Pairing of 8 active spin-½ fermions in an evenly spaced ladder of 6-fold levels: quasi-spin bounds

The model keeps three levels at ε = 0, 1, 2 (in model units), with room for Ω = 3, 3, 3 time-reversed pairs. All 8 spin-½ fermions are paired (seniority 0). With p_j pairs in level j, and S₊ = Σ S_j₊ creating a pair in any state,
H = 2 p₂ + 4 p₃ − G S₊S₋, G = 0.2.
Bound the lowest energy E in this sector.

Bounds are rounded outwards (lower ones down, upper ones up), and the terms that go into them to the safe side. Gaps come from the printed numbers, unless stated otherwise.

The levels are quasi-spins 3/2, 3/2, 3/2, with S_j₊S_j₋ = p_j(Ω_j − p_j + 1). The Fermi sea p = (3, 1, 0) gives E ≤ 2 − 0.2·(3·1 + 1·3) = 0.8. The total quasi-spin is ≤ 9/2, so its Casimir gives S₊S₋ ≤ 4·6 = 24 and E ≥ 2 − 0.2·24 = −2.8. The state φ that attains 24 fills each level to 4/9, and has energy (4/9)·18 − 4.8 ≤ 3.200.

Pair vibrations (RPA). Close the lowest level, with three pairs and energy 0. Let b = S_j₋/√Ω_j above and S_j₊/√Ω_j below. Then b†b is at most the number of excitations and [b, b†] ≤ 1, so Bogoliubov's sum of squares for true bosons, if stable, still bounds H from below. Give the bosons the coupling 0.13, and bound the other 0.07 of G by the Casimir. The modes solve
3/z + 3/(2 − z) + 3/(4 − z) = 1/0.13.
At z = 1.2974 the left side is at most 2.31232 + 4.26986 + 1.11005 < 1/0.13, so this chemical potential is stable, and the root below that is ≤ 0.6581. Its shift from the closed level gives the zero-point energy, and the extra pair counts at the chemical potential, so E ≥ 0 + 1.2974 − (0.6581 − 0) − 0.07·24 ≥ −1.041.

Cauchy–Schwarz. With weights w = 0.43, 0.4, 0.17 of sum 1, S₊S₋ ≤ Σ S_j₊S_j₋/w_j, so H ≥ Σ f_j(p_j) with convex f_j:
f₁ = −(0.2/0.43) p(4 − p), increments −1.395, −0.465, 0.465
f₂ = 2 p − (0.2/0.4) p(4 − p), increments 0.500, 1.500, 2.500
f₃ = 4 p − (0.2/0.17) p(4 − p), increments 0.471, 2.824, 5.176
The 4 smallest increments end at 0.471 (next: 0.500) and give p = (3, 0, 1), so E ≥ −1.3954 + 0 + 0.4705 ≥ −0.925.

Two-level pieces. Write H as a sum of two pieces, each with one step of the spectrum and a share of G, so that E is at least the sum of their minima. With q pairs above level k, a piece is tridiagonal in q, for two quasi-spins that Perron–Frobenius makes maximal.
k | piece | quasi-spins | q | lowest ≥
1 | 2 q − 0.128 S₊S₋ | 3/2, 3 | 1 to 4 | 0.5131
2 | 2 q − 0.072 S₊S₋ | 3, 3/2 | 0 to 3 | −0.9664
Piece 1 has diagonal (0.848, 2.208, 4.08, 6.464) and off-diagonal −0.128·(√30, √48, 6). Shifted by −0.5131, its pivots are 0.335, 0.227, 0.106, 0.39 > 0.
Piece 2 has diagonal (−0.864, 0.92, 2.992, 5.352) and off-diagonal −0.072·(6, √48, √30). Shifted by 0.9664, its pivots are 0.102, 0.0639, 0.0643, 3.9 > 0.
Summing both, E ≥ −0.454.

Barta. No off-diagonal element of H is positive, so E is at least the least local energy Hψ/ψ of any ψ > 0. With the amplitude Π x_j^p_j on each placement of the 4 pairs, Hψ/ψ = Σ 2ε_j p_j − G[4 + (Σ p_j/x_j)(Σ (Ω_j − p_j) x_j)]. For x = 1, 0.338, 0.195, the five lowest of the 12 fillings p and the highest are
(3, 1, 0): 2 − 0.2·(4 + 5.9586·1.261) ≥ −0.303
(0, 3, 1): 10 − 0.2·(4 + 14.004·3.39) ≥ −0.295
(0, 1, 3): 14 − 0.2·(4 + 18.3432·3.676) ≥ −0.286
(0, 2, 2): 12 − 0.2·(4 + 16.1736·3.533) ≥ −0.229
(1, 3, 0): 6 − 0.2·(4 + 9.8758·2.585) ≥ 0.094
(2, 0, 2): 8 − 0.2·(4 + 12.2565·2.209) ≥ 1.785
So E ≥ −0.303.

The projected BCS state (S₁₊ + 0.29 S₂₊ + 0.11 S₃₊)⁴|0⟩/4! has a squared norm of about 0.386, the t⁴ coefficient of (1 + t)³ (1 + 0.0841 t)³ (1 + 0.0121 t)³. It has ⟨p⟩ ≈ 2.74, 1.08, 0.180 and, from unrounded values, Σ 2ε_j⟨p_j⟩ ≤ 2.88637 and ⟨S₊S₋⟩ ≥ 13.89997, so E ≤ 2.88637 − 0.2·13.89997 ≤ 0.1064. Barta's least and greatest local energies Hψ/ψ for a converged ψ > 0 (12 components, 10 ms) give 0.0917 ≤ E ≤ 0.0918, with ⟨p⟩ ≈ 2.74, 1.09, 0.167. That upper bound is a gain of 0.7082 on the sea, of which this projected state misses 2.1%.

The column G = 0.2 gives the gap from each lower bound above to 0.0918, as a share of that gain. The other two use their own gains, and retuned, unrounded bounds.
method | G = 0.05 | G = 0.2 | G = 0.8 | time
Casimir | 2470% | 408% | 55% | <1 ms
bosons | 35% | 160% | 36% | 40 ms
Cauchy–Schwarz | 875% | 144% | 62% | 30 ms
two-level pieces | 450% | 77% | 3.2% | 7 ms
Barta | 213% | 56% | 3.6% | 20 ms